Temple and Schur bounds for Fe₄ as a cubane

All 4 sites are Fe³⁺ (s = 5/2). H = Σ J Sᵢ·Sⱼ over 6 bonds (model values, cm⁻¹):
J = 12 on 1–2, 2–4
J = 11 on 3–4
J = 10 on 1–3, 1–4, 2–3
Bound E(S), the lowest energy of total spin S, and find the ground state's spin.

Bounds are rounded outwards (lower ones down, upper ones up), and the squared elements w and the terms of Schur's sum are rounded up. Errors and differences come from the printed numbers.

With S(…) summing spins, H is H₀ = 10 S₁·S₄ + 12 S(1,4)·S₂ + 10 S(1,2,4)·S₃ plus V = S₃·S₄. If S(1,4) and S(1,2,4) have spins a and b, H₀ has Kambe's levels ε = −a(a+1) + b(b+1) + 5 S(S+1) − 183.75. Also S₃·S₄ ≥ −(5/2)×(5/2 + 1) = −8.75.

By Weyl, a sector's nth level is at least its nth ε − 8.75; ρ is this bound for n = 2. Its first Kambe state has ⟨H⟩ = η ≥ E, where each bond of V adds J × projection factors × the dot product of the groups it joins. V's squared elements w to other states follow from 6j symbols, and only nonzero ones are listed. Temple gives E ≥ η − Σw/(ρ − η) if η < ρ. The Schur complement gives E ≥ L if L < ρ and Σ w/(ε − 8.75 − L) ≤ η − L.

S = 0, 6 multiplets: (a, b) = (5, 5/2) at ε = −205, (4, 5/2) at −195, (3, 5/2) at −187, (2, 5/2) at −181, …
  η = −205 + 1×(6/7)×(−35/4) = −212.5, and ρ = −203.75.
  To (4, 5/2) at −195: w < 1.91
  Temple: E ≥ −212.5 − 1.91/8.75 ≥ −212.719.
  Schur: L = −212.714 works, as 1.91/8.964 ≤ 0.2131 ≤ 0.214.

S = 1, 15 multiplets: (a, b) = (5, 5/2) at ε = −195, (4, 3/2) at −190, (5, 7/2) at −188, (4, 5/2) at −185, …
  η = −195 + 1×(6/7)×(−31/4) = −2823/14, between −201.6429 and −201.6428, and ρ = −198.75.
  To (4, 3/2) at −190: w < 1.426
  To (5, 7/2) at −188: w < 0.7654
  To (4, 5/2) at −185: w < 1.499
  To (4, 7/2) at −178: w < 0.009449
  Temple: E ≥ −201.6429 − 3.699849/2.8928 ≥ −202.922.
  Schur: L = −202.351 works, as 1.426/3.601 + 0.7654/5.601 + 1.499/8.601 + 0.009449/15.601 ≤ 0.3961 + 0.1367 + 0.1743 + 0.0007 = 0.7078 ≤ 0.7081.

Diagonalization certifies −212.654394 ≤ E(0) ≤ −212.654393. Errors from that upper end, relative to η − E ≈ −212.5 + 212.654393 = 0.154393, with Schur and Ritz keeping the lowest Kambe states exactly:
  Weyl: ≥ −213.75 (710%)
  Temple: ≥ −212.719 (42%)
  1 state: ≥ −212.714 (39%), ≤ −212.5 (100%)
  2 states: ≥ −212.6556 (0.78%), ≤ −212.6509 (2.3%)
  3 states: ≥ −212.654413 (0.013%), ≤ −212.654332 (0.040%)
Second-order perturbation theory, −212.5 − 1.91/10 ≈ −212.691, is too low by 24% of η − E.

For other spins Weyl gives E(2) ≥ −183.75 from (5, 5/2), E(3) ≥ −153.75 from (5, 5/2), E(4) ≥ −113.75 from (5, 5/2), and no less for the rest. So S = 0 is lowest, by between −202.351 + 212.654393 = 10.303393 and −201.6428 + 212.654394 = 11.011594 cm⁻¹.